Ising model on the kagome bilayer, with J₁, J₁′ and h

The infinite kagome bilayer consists of the integer points (x, y, z) with z = 0 or 1, and x and y not both even, with metric R² = x² + xy + y² + z². Each site has a spin σ = ±1, and H = Σ J σᵢσⱼ − Σ h σᵢ, counting each pair once, with couplings labelled by symmetry class.

class | R² | example | pairs per site
1 | 1 | (1,0,0) to (0,1,0), Δz = 0 | 2
1′ | 1 | (1,0,0) to (1,0,1), Δz = ±1 | 1/2

Bound the ground-state energy per site, E₀, for (J₁, J₁′, h) = (3, 1, 5), (5, 4, 2) and (3, −1, 1).

With spatial averages M = ⟨σ⟩ and C = ⟨σᵢσⱼ⟩, the energy per site is E = 2J₁C₁ + (1/2)J₁′C₁′ − hM. An inequality that holds in every state of a small cluster can be averaged over all the cluster's symmetry images. That makes it a linear constraint on these moments in any configuration, periodic or not. Below, a, b, c, … are the values on a cluster's sites, in order, and brackets give the classes of their pairs. Each step adds a constraint that the last optimum violates, and minimizes E again. The steps were picked from a wider search, with the final certificate known.

For (3, 1, 5), E = −5M + 6C₁ + (1/2)C₁′. Term by term, E ≥ −23/2 at the moments (M, C₁, C₁′) = (1, −1, −1).
On the pair a (1,0,0), b (0,1,0) [in class 1], L₁ = ⟨(1−a)(1−b)⟩ = 1 − 2M + C₁ ≥ 0. It was −2 at the last optimum; now linear programming gives E ≥ −13/2 at (0, −1, −1).
On the equilateral triangle a (1,0,0), b (0,1,0), c (1,1,0) [all pairs in class 1], ⟨(a+b+c)²⟩ = 3 + 6C₁ ≥ 1, as the sum is odd, so L₂ = 1 + 3C₁ ≥ 0. It was −2; now E ≥ −25/6 at (1/3, −1/3, −1).
On (1,0,0), (1,0,1) [in class 1′], L₃ = ⟨(1−a)(1−b)⟩ = 1 − 2M + C₁′ ≥ 0. It was −2/3; now E ≥ −23/6 at (1/3, −1/3, −1/3).
The certificate is E + 23/6 = 2L₁ + (4/3)L₂ + (1/2)L₃, in which no term is negative. From above, a search of periodic cells suggests σ = −1 only at (1,0,0), (0,1,1), with periods (2,0,0), (0,2,0) (6-site cell). Per cell 8 of 12 and 2 of 3 pairs are antiparallel, which matches the optimum, so E₀ = −23/6.
Relative to the ordering energy (a uniformly random configuration’s energy minus this one’s), 23/6, the gap went 200%, 70%, 8.7%, 0, and dropping one constraint reopens it to 70% (L₁), 70% (L₂) or 8.7% (L₃). For general couplings the multipliers are (h − J₁′)/2 on L₁, (4J₁ + J₁′ − h)/6 on L₂ and J₁′/2 on L₃. Varying h alone, the proof holds for 1 ≤ h ≤ 13. Below 1 the structure is beaten by σ = −1 only where x + z ≡ 0 mod 2 (6-site cell), with moments (0, −1/3, −1). Above 13 it is beaten by σ = +1 everywhere, with moments (1, 1, 1).

For (5, 4, 2), E = −2M + 10C₁ + 2C₁′. With L₁ to L₃, E ≥ −16/3 at (0, −1/3, −1).
The certificate is E + 16/3 = (10/3)L₂ + L₃ + (1 + C₁′). Take σ = −1 only where x + z ≡ 0 mod 2 (6-site cell). Per cell 8 of 12 and 3 of 3 pairs are antiparallel, which matches the optimum, so E₀ = −16/3.
Relative to the ordering energy, 16/3, dropping one constraint reopens the gap to 125% (L₂) or 13% (L₃). As M = −(1/2)L₃ + (1/2)(1 + C₁′), any configuration within ε of E₀ has −(1/2)ε ≤ M ≤ (1/2)ε.

For (3, −1, 1), E = −M + 6C₁ − (1/2)C₁′. With L₁ to L₃, E ≥ −17/6 at (1/3, −1/3, 1).
The certificate is E + 17/6 = (1/2)L₁ + (11/6)L₂ + (1/2)(1 − C₁′). Take σ = −1 only where x + y ≡ 0 mod 2 (6-site cell). Per cell 8 of 12 and 0 of 3 pairs are antiparallel, which matches the optimum, so E₀ = −17/6.
Relative to the ordering energy, 17/6, dropping one constraint reopens the gap to 24% (L₁) or 129% (L₂). For general couplings the multipliers are h/2 on L₁, (4J₁ − h)/6 on L₂ and −J₁′/2 on (1 − C₁′). Varying h alone, the proof holds for 0 ≤ h ≤ 12. Above 12 the structure is beaten by σ = +1 everywhere, with moments (1, 1, 1).

The searches whose results were kept took 0.3 s.